Building the Kantorovich potential of five electrons on 11 sites of a body-centred cubic lattice

A finite lattice model has five electrons, at most one per site. With coordinates in units of 1/√3, the sites are A (2,3,0), B (1,2,1), C (0,1,2), D (2,1,2), E (4,1,2), F (2,3,2), G (3,0,3), H (5,2,3), J (4,1,4), K (5,2,5), L (6,3,6). The Coulomb pair energy 60/r is rounded to w = 60, 52, 37, 31, 30, 26, 24, 23, 21, 20, 18, 18, 17, 15, 14, 14 at squared distances r² = 1, 4/3, 8/3, 11/3, 4, 16/3, 19/3, 20/3, 8, 9, 32/3, 35/3, 12, 17, 52/3, 56/3. The mean occupations are ρ = A 0.25, B 0.45, C 0.4, D 0.95, E 0.55, F 0.4, G 0.95, H 0.3, J 0.45, K 0.2, L 0.1. A plan is a mixture of configurations (lists of occupied sites) with these means, and V is the least mean repulsion of any plan. No quantum state with these occupations has less.

The pair energies are
   B  C  D  E  F  G  H  J  K  L
A 60 30 37 30 52 24 24 21 18 14
B    60 60 31 60 30 23 24 18 15
C       52 26 37 31 20 23 18 14
D          52 52 60 31 37 24 17
E             37 60 60 52 31 21
F                31 31 30 24 18
G                   37 60 30 20
H                      60 52 31
J                         60 30
K                            60

Given any potential u on the sites, call a configuration's repulsion minus its sum of u its net energy. If c is the lowest of the 462 net energies, averaging gives V ≥ c + Σ u_i ρ_i. Start from the Hartree potential Σ_{j≠i} w_ij ρ_j, rounded: u = A 156, B 188, C 164, D 196, E 203, F 183, G 180, H 175, J 191, K 146, L 105. The lowest is ACEFJ, with c = 338 − 156 − 164 − 203 − 183 − 191 = −559, so V ≥ −559 + 909.4 = 350.4.

If every lowest configuration has at most k electrons in a set S, but ρ(S) > k, raising u on S by δ gains δ(ρ(S) − k), until a fuller configuration ties. Each step scans many sets for an S with a large gain. It lists the configurations that are lowest, then one that ties with them soonest and its present net energy. A site written twice counts double, and is raised by 2δ.
1. S = DG has ρ = 1.9 but gets none from ACEFJ. ACEGK has 1 there, at 298 − 156 − 164 − 203 − 180 − 146 = −551, so δ = 8. Now u = (156, 188, 164, 204, 203, 183, 188, 175, 191, 146, 105), c = −559, V ≥ 365.6.
2. S = DG has ρ = 1.9 but gets at most 1 from ACEFJ, ACEGK, CEFGK. ACDGH has 2 there, at 346 − 156 − 164 − 204 − 188 − 175 = −541, so δ = 18. Now u = (156, 188, 164, 222, 203, 183, 206, 175, 191, 146, 105), c = −577, V ≥ 381.8.
3. S = DFGJ has ρ = 2.75 but gets at most 2 from ACDGH, ACEGK, CEFGK. CDFGH has 3 there, at 382 − 164 − 222 − 183 − 206 − 175 = −568, so δ = 9. Now u = (156, 188, 164, 231, 203, 192, 215, 175, 200, 146, 105), c = −595, V ≥ 388.55.
4. S = DEG has ρ = 2.45 but gets 2 from ACDGH, CDFGH, CEFGK. BDEGK has 3 there, at 396 − 188 − 231 − 203 − 215 − 146 = −587, so δ = 8. Now u = (156, 188, 164, 239, 211, 192, 223, 175, 200, 146, 105), c = −611, V ≥ 392.15.
5. S = EGHJ has ρ = 2.25 but gets 2 from ACDGH, BDEGK, CDFGH, CEFGK. BDGHJ has 3 there, at 422 − 188 − 239 − 223 − 175 − 200 = −603, so δ = 8. Now u = (156, 188, 164, 239, 219, 192, 231, 183, 208, 146, 105), c = −627, V ≥ 394.15.
6. S = ABDFL has ρ = 2.15 but gets at most 2 from ACDGH, BDEGK, BDGHJ, CDFGH, CEFGJ, CEFGK. ADFGH has 3 there, at 379 − 156 − 239 − 192 − 231 − 183 = −622, so δ = 5. Now u = (161, 193, 164, 244, 219, 197, 231, 183, 208, 146, 110), c = −637, V ≥ 394.9.
7. S = BCEFGJL has ρ = 3.3 but gets at most 3 from ACDGH, ADFGH, ADFGJ, BDEGK, BDGHJ, BDGHL, CDFGH, DFGHL. BDEJL has 4 there, at 339 − 193 − 244 − 219 − 208 − 110 = −635, so δ = 2. Now u = (161, 195, 166, 244, 221, 199, 233, 183, 210, 146, 112), c = −643, V ≥ 395.5.
8. S = CDEGJ has ρ = 3.3 but gets at most 3 from ADFGJ, BDEGK, BDEJL, BDGHJ, BDGHL, BEFGJ, CDFGH, DFGHL, DFGJL. ACDEJ has 4 there, at 360 − 161 − 166 − 244 − 221 − 210 = −642, so δ = 1. Now u = (161, 195, 167, 245, 222, 199, 234, 183, 211, 146, 112), c = −646, V ≥ 395.8.
9. S = ABCGL has ρ = 2.15 but gets at most 2 from ACDEJ, ADFGJ, BDEGK, BDEJL, BDGHJ, BEFGJ, CDEFJ, CDFGH, CEFGJ, DFGJL. BDGHL has 3 there, at 324 − 195 − 245 − 234 − 183 − 112 = −645, so δ = 1. Now u = (162, 196, 168, 245, 222, 199, 235, 183, 211, 146, 113), c = −648, V ≥ 395.95.
10. S = ABCDEFGL has ρ = 4.05 but gets at most 4 from ACDEJ, ADFGJ, BDEGK, BDEJL, BDGHJ, BDGHL, BEFGJ, CDFGH, CEFGJ, DFGJL. DEFGL has 5 there, at 368 − 245 − 222 − 199 − 235 − 113 = −646, so δ = 2. Now u = (164, 198, 170, 247, 224, 201, 237, 183, 211, 146, 115), c = −656, V ≥ 396.05.
11. S = DEGHJ has ρ = 3.2 but gets 3 from ACDEJ, ADFGJ, BDEGK, BDEJL, BDGHL, BEFGJ, CDFGH, CEFGJ, DEFGL, DFGJL. BDGHJ has 4 there, at 422 − 198 − 247 − 237 − 183 − 211 = −654, so δ = 2. Now u = (164, 198, 170, 249, 226, 201, 239, 185, 213, 146, 115), c = −662, V ≥ 396.45.
12. S = ABCG has ρ = 2.05 but gets at most 2 from ACDEJ, ADFGJ, BDEGK, BDEJL, BDGHJ, BDGHL, BEFGJ, CDFGH, CEFGJ, DEFGL, DFGJL. ACDGH has 3 there, at 346 − 164 − 170 − 249 − 239 − 185 = −661, so δ = 1. Now u = (165, 199, 171, 249, 226, 201, 240, 185, 213, 146, 115), c = −664, V ≥ 396.5.
13. S = CDGJKL has ρ = 3.05 but gets at most 3 from ACDEJ, ACDGH, ADFGJ, BDEGK, BDGHJ, BDGHL, BEFGJ, CDFGH, CEFGJ. ACDGJ has 4 there, at 375 − 165 − 171 − 249 − 240 − 213 = −663, so δ = 1. Now u = (165, 199, 172, 250, 226, 201, 241, 185, 214, 147, 116), c = −667, V ≥ 396.55.
14. S = ABCDEFGL has ρ = 4.05 but gets at most 4 from ACDEJ, ACDGH, ACDGJ, ADFGJ, BDEGK, BDGHJ, BDGHL, BDGJL, CDFGH, CEFGJ, DFGJL. BDEGL has 5 there, at 366 − 199 − 250 − 226 − 241 − 116 = −666, so δ = 1. Now u = (166, 200, 173, 251, 227, 202, 242, 185, 214, 147, 117), c = −671, V ≥ 396.6.
15. S = DEGHJ has ρ = 3.2 but gets 3 from ACDEJ, ACDGH, ACDGJ, ADFGJ, BDEGK, BDEGL, BDGHL, BDGJL, CDFGH, CEFGJ, DEFGL, DFGJL. BDGHJ has 4 there, at 422 − 200 − 251 − 242 − 185 − 214 = −670, so δ = 1. Now u = (166, 200, 173, 252, 228, 202, 243, 186, 215, 147, 117), c = −674, V ≥ 396.8.
16. S = ABCDDEEFGGHJ has ρ = 7.15 but gets at most 7 from ACDEJ, ACDGH, ACDGJ, ADFGJ, BDEGK, BDEGL, BDGHJ, BDGHL, BDGJL, CDFGH, CEFGJ, DEFGL, DFGJL. BDEGJ has 8 there, at 466 − 200 − 252 − 228 − 243 − 215 = −672, so δ = 2. Now u = (168, 202, 175, 256, 232, 204, 247, 188, 217, 147, 117), c = −688, V ≥ 397.1.

The lowest configurations can now be mixed into ρ, and such a plan attains the bound:
probability | configuration | repulsion | sum of u
0.2 | BDEGK | 60 + 31 + 30 + 18 + 52 + 60 + 24 + 60 + 31 + 30 = 396 | 1084
0.2 | CDFGH | 52 + 37 + 31 + 20 + 52 + 60 + 31 + 31 + 31 + 37 = 382 | 1070
0.15 | BDEGJ | 60 + 31 + 30 + 24 + 52 + 60 + 37 + 60 + 52 + 60 = 466 | 1154
0.1 | ADFGJ | 37 + 52 + 24 + 21 + 52 + 60 + 37 + 31 + 30 + 60 = 404 | 1092
0.05 | ACDEJ | 30 + 37 + 30 + 21 + 52 + 26 + 23 + 52 + 37 + 52 = 360 | 1048
0.05 | ACDGH | 30 + 37 + 24 + 24 + 52 + 31 + 20 + 60 + 31 + 37 = 346 | 1034
0.05 | ACDGJ | 30 + 37 + 24 + 21 + 52 + 31 + 23 + 60 + 37 + 60 = 375 | 1063
0.05 | BDEGL | 60 + 31 + 30 + 15 + 52 + 60 + 17 + 60 + 21 + 20 = 366 | 1054
0.05 | BDGHJ | 60 + 30 + 23 + 24 + 60 + 31 + 37 + 37 + 60 + 60 = 422 | 1110
0.05 | CEFGJ | 26 + 37 + 31 + 23 + 37 + 60 + 52 + 31 + 30 + 60 = 387 | 1075
0.05 | DEFGL | 52 + 52 + 60 + 17 + 37 + 60 + 21 + 31 + 18 + 20 = 368 | 1056
Hence V = 0.2·396 + 0.2·382 + 0.15·466 + 0.1·404 + 0.05·360 + 0.05·346 + 0.05·375 + 0.05·366 + 0.05·422 + 0.05·387 + 0.05·368 = 397.1, which is 57.77 below the mean field, Σ_{i<j} w_ij ρ_i ρ_j = 454.87. Relative to that 57.77, the gap was 81% initially, 8.6% after step 4, 2.3% after step 8, 1.0% after step 12 and 0.52% after step 15.

Other starting points would have given:
trial potential | u, rounded | lowest | V ≥ | gap
zero | 0, 0, 0, 0, 0, 0, 0, 0, 0, 0, 0 | ACGHL | 245 | 263%
the Fermi–Amaldi potential, 4/5 of Σ_{j≠i} w_ij ρ_j | 125, 151, 131, 157, 162, 147, 144, 140, 153, 117, 84 | ACEJL | 334.1 | 109%
the potential of ρ less the one unit of charge nearest the site (its own first) | 113, 155, 129, 193, 176, 149, 177, 133, 158, 100, 71 | BDEJL | 381.6 | 27%